Blume–Emery–Griffiths model on the stuffed kagome lattice, with J₁, J₁′, J₂′, K₁ and D

The infinite stuffed kagome lattice consists of the integer points (x, y), of type A where x and y are both even and B elsewhere, with metric R² = x² + xy + y². Each site has a spin S = 0 or ±1, and H = Σ J SᵢSⱼ + Σ K Sᵢ²Sⱼ² + Σ D Sᵢ², counting each pair once, with couplings labelled by symmetry class.

class | R² | example | pairs per site
1 | 1 | (0,0) to (1,0), A–B | 3/2
1′ | 1 | (1,0) to (0,1), B–B | 3/2
2′ | 3 | (−1,0) to (0,1), B–B | 3/2

Bound the ground-state energy per site, E₀, for (J₁, J₁′, J₂′, K₁, D) = (−6, 3, −6, 3, 1), (−8, 8, −1, 3, 4), (−10, 6, −4, 8, 11) and (5, 4, 1, 2, −1).

With spatial averages Q = ⟨S²⟩, C = ⟨SᵢSⱼ⟩ and X = ⟨Sᵢ²Sⱼ²⟩, the energy per site is E = (3/2)J₁C₁ + (3/2)J₁′C₁′ + (3/2)J₂′C₂′ + (3/2)K₁X₁ + (1/4)DQ_A + (3/4)DQ_B. An inequality that holds in every state of a small cluster can be averaged over all the cluster's symmetry images. That makes it a linear constraint on these moments in any configuration, periodic or not. Below, a, b, c, … are the values on a cluster's sites, in order, and brackets give the classes of their pairs. Each step adds a constraint that the last optimum violates, and minimizes E again. The steps were picked from a wider search, with the final certificate known.

For (−6, 3, −6, 3, 1), E = (1/4)Q_A + (3/4)Q_B − 9C₁ + (9/2)C₁′ − 9C₂′ + (9/2)X₁. Term by term, E ≥ −45/2 at the moments (Q_A, Q_B, C₁, C₁′, C₂′, X₁) = (0, 0, 1, −1, 1, 0).
On the pair a (−1,0), b (0,1) [types BB; in class 2′], the integer N = b−a has ⟨N⟩ = 0 and ⟨N²⟩ = 2Q_B − 2C₂′, so N(N−1) ≥ 0 gives L₁ = Q_B − C₂′ ≥ 0. It was −1 at the last optimum; now linear programming gives E ≥ −87/4 at (0, 1, 1, −1, 1, 0).
On (0,0), (1,0) [types AB; in class 1], −ab + a²b² ≥ 0 in all 3² states, so L₂ = −C₁ + X₁ ≥ 0. It was −1; now E ≥ −69/4 at (0, 1, 1, −1, 1, 1).
On the sites of L₂, a² − a²b² ≥ 0 in all 3² states, so L₃ = Q_A − X₁ ≥ 0. It was −1; now E ≥ −17 at (1, 1, 1, −1, 1, 1).
On the equilateral triangle a (0,0), b (1,0), c (0,1) [types ABB; ab, ac in class 1; bc in 1′], 2a² + b² + c² − 2ab − 2ac + 2bc − a²b² − a²c² ≥ 0 in all 3³ states, so L₄ = Q_A + Q_B − 2C₁ + C₁′ − X₁ ≥ 0. It was −2; now E ≥ −14 at (1, 1, 1/3, −1, 1, 1/3).
On the sites of L₂, −a² − b² + a²b² ≥ −1 in all 3² states, so L₅ = 1 − Q_A − Q_B + X₁ ≥ 0. It was −2/3; now E ≥ −51/4 at (0, 1, 0, −1, 1, 0).
On (1,0), (0,1), (1,1) [types BBB; all pairs in class 1′], ab + ac + bc ≥ −1 in all 3³ states, so L₆ = 1 + 3C₁′ ≥ 0. It was −2; now E ≥ −67/6 at (1/3, 1, 1/3, −1/3, 1, 1/3).
The certificate is E + 67/6 = (1/2)L₁ + (19/4)L₂ + (17/8)L₄ + (15/8)L₅ + (19/24)L₆ + (17/2)(1 − C₂′), in which no term is negative. From above, a search of periodic cells suggests S = 0 at (0,0), (0,2); S = −1 at (0,1), (3,1), (1,2); otherwise S = +1, with periods (2,2), (−2,4) (12-site √3×√3 cell). Per cell SᵢSⱼ sums to 6 over 18, −6 over 18 and 18 over 18 pairs, which matches the optimum, so E₀ = −67/6.
Relative to the ordering energy (a uniformly random configuration’s energy minus this one’s), 8/3 + 67/6 = 83/6, the gap went 82%, 77%, 44%, 42%, 20%, 11%, 0, and dropping one constraint reopens it to 2.4% (L₁), 11% (L₂), 20% (L₄), 6.0% (L₅) or 11% (L₆). For general couplings the multipliers are D/2 on L₁, (6K₁ + D)/4 on L₂, (−6J₁ − 6K₁ − D)/8 on L₄, (−6J₁ − 6K₁ − 3D)/8 on L₅, (6J₁ + 12J₁′ + 6K₁ + D)/24 on L₆ and (−3J₂′ − D)/2 on (1 − C₂′). Varying J₂′ alone, the proof holds for J₂′ ≤ −1/3. Above −1/3 the structure is beaten by S = −1 at (0,0), (0,1), (3,1), (1,2); S = +1 at (2,0), (3,0), (1,1), (0,3); otherwise S = 0, with periods (2,2), (−2,4) (12-site √3×√3 cell), with moments (2/3, 2/3, 1/3, −1/3, 2/3, 1/3).

For (−8, 8, −1, 3, 4), E = Q_A + 3Q_B − 12C₁ + 12C₁′ − (3/2)C₂′ + (9/2)X₁. With L₁ to L₆, E ≥ −5 at (1, 1/3, 1/3, −1/3, 1/3, 1/3).
On the sites of L₆, a² + b² + c² + 2ab + 2ac + 2bc ≥ 0 in all 3³ states, so L₇ = Q_B + 2C₁′ ≥ 0. It was −1/3; now E ≥ −29/6 at (2/3, 2/3, 1/3, −1/3, 2/3, 1/3).
The certificate is E + 29/6 = (3/2)L₁ + (11/2)L₂ + (13/4)L₄ + (9/4)L₅ + (31/12)L₆ + (1/2)L₇. Take S = −1 at (0,0), (0,1), (3,1), (1,2); S = +1 at (2,0), (3,0), (1,1), (0,3); otherwise S = 0, with periods (2,2), (−2,4) (12-site √3×√3 cell). Per cell SᵢSⱼ sums to 6 over 18, −6 over 18 and 12 over 18 pairs, which matches the optimum, so E₀ = −29/6.
Relative to the ordering energy, 14/3 + 29/6 = 19/2, the gap went 1.8%, 0, and dropping one constraint reopens it to 5.3% (L₁), 19% (L₂), 49% (L₄), 8.8% (L₅), 14% (L₆) or 1.8% (L₇). As Q_B = 2/3 − (2/3)L₆ + L₇, any configuration within ε of E₀ has 2/3 − (8/31)ε ≤ Q_B ≤ 2/3 + 2ε.

For (−10, 6, −4, 8, 11), E = (11/4)Q_A + (33/4)Q_B − 15C₁ + 9C₁′ − 6C₂′ + 12X₁. With L₁ to L₇, E ≥ −37/24 at (1/6, 2/3, 1/6, −1/3, 2/3, 1/6).
On the rhombus a (0,0), b (1,0), c (0,1), d (1,1) [types ABBB], add these lines, whose means follow the arrows:
  2a² → 2Q_A
  b² + c² → 2Q_B
  −(ab + ac) → −2C₁
  2bc + bd + cd → 4C₁′
  −(a²b² + a²c²) → −2X₁
Over 3⁴ states the least sum is 0, so L₈ = Q_A + Q_B − C₁ + 2C₁′ − X₁ ≥ 0. It was −1/6; now E ≥ −3/2 at (0, 2/3, 0, −1/3, 2/3, 0).
The certificate is E + 3/2 = 6L₁ + (59/4)L₂ + (5/2)L₃ + (3/2)L₆ + 2L₇ + (1/4)L₈. Take S = −1 at (0,1), (3,1), (1,2); S = +1 at (3,0), (1,1), (0,3); otherwise S = 0, with periods (2,2), (−2,4) (12-site √3×√3 cell). Per cell SᵢSⱼ sums to 0 over 18, −6 over 18 and 12 over 18 pairs, which matches the optimum, so E₀ = −3/2.
Relative to the ordering energy, 38/3 + 3/2 = 85/6, the gap went 0.29%, 0, and dropping one constraint reopens it to 32% (L₁), 30% (L₂), 5.3% (L₆) or 0.29% (L₈). Dropping just L₃ or L₇ costs nothing. The simpler choice of S = 0 everywhere has moments (0, 0, 0, 0, 0, 0), so the certificate's nonzero term is L₆ = 1, and it lies (3/2)·1 = 3/2 above the lower bound.

For (5, 4, 1, 2, −1), E = −(1/4)Q_A − (3/4)Q_B + (15/2)C₁ + 6C₁′ + (3/2)C₂′ + 3X₁. With L₁ to L₈, E ≥ −47/4 at (0, 1, −1, −1/3, −1, 0).
On the sites of L₂, ab + a²b² ≥ 0 in all 3² states, so L₉ = C₁ + X₁ ≥ 0. It was −1; now E ≥ −9 at (1, 1, −1, −1/3, −1, 1).
On (−1,0), (0,0), (0,1) [types BAB; ab, bc in 1; ac in 2′], a² + 2b² + c² + 2ab + 2ac + 2bc − a²b² − b²c² ≥ 0 in all 3³ states, so L₁₀ = Q_A + Q_B + 2C₁ + C₂′ − X₁ ≥ 0. It was −2; now E ≥ −6 at (1, 1, −1, −1/3, 1, 1).
On the sites of L₄, 2a² + b² + c² + 2ab + 2ac + 2bc − a²b² − a²c² ≥ 0 in all 3³ states, so L₁₁ = Q_A + Q_B + 2C₁ + C₁′ − X₁ ≥ 0. It was −4/3; now E ≥ −29/6 at (1/3, 1, −1/3, −1/3, −1/3, 1/3).
On the rhombus a (0,0), b (1,0), c (−1,1), d (0,1) [types ABBB; ab, ac, ad in 1; bd, cd in 1′; bc in 2′], 3ab + 3ac + 3ad + 2bc + 2bd + 2cd + a²b² + a²c² + a²d² ≥ −2 in all 3⁴ states, so L₁₂ = 2 + 9C₁ + 4C₁′ + 2C₂′ + 3X₁ ≥ 0. It was −2; now E ≥ −10/3 at (1/3, 1, −1/3, −1/3, 2/3, 1/3).
On the sites of L₁₂, 2a² + 2ab + 2ac + 2ad + bc + bd + cd ≥ −1 in all 3⁴ states, so L₁₃ = 1 + 2Q_A + 6C₁ + 2C₁′ + C₂′ ≥ 0. It was −1/3; now E ≥ −13/4 at (1/2, 5/6, −1/3, −1/3, 2/3, 1/3).
The certificate is E + 13/4 = (3/4)L₅ + L₆ + (3/8)L₉ + (5/8)L₁₂ + (1/4)L₁₃. Take S = +1 at (1,1); S = 0 at (0,0); otherwise S = −1, with periods (2,0), (0,2) (4-site cell). Per cell SᵢSⱼ sums to 0 over 6, −2 over 6 and −2 over 6 pairs, and the moments are (0, 1, 0, −1/3, −1/3, 0), so E₀ = −13/4.
Relative to the ordering energy, 2/3 + 13/4 = 47/12, the gap went 217%, 147%, 70%, 40%, 2.1%, 0, and dropping one constraint reopens it to 6.4% (L₅), 13% (L₆), 2.4% (L₉), 21% (L₁₂) or 2.1% (L₁₃). In this structure (0,1) and its periodic copies can each change at no cost, and no two share a term, so the residual entropy is at least (1/4) ln 2 per site.

The searches whose results were kept took 0.1 s, with candidate clusters and inequalities already listed.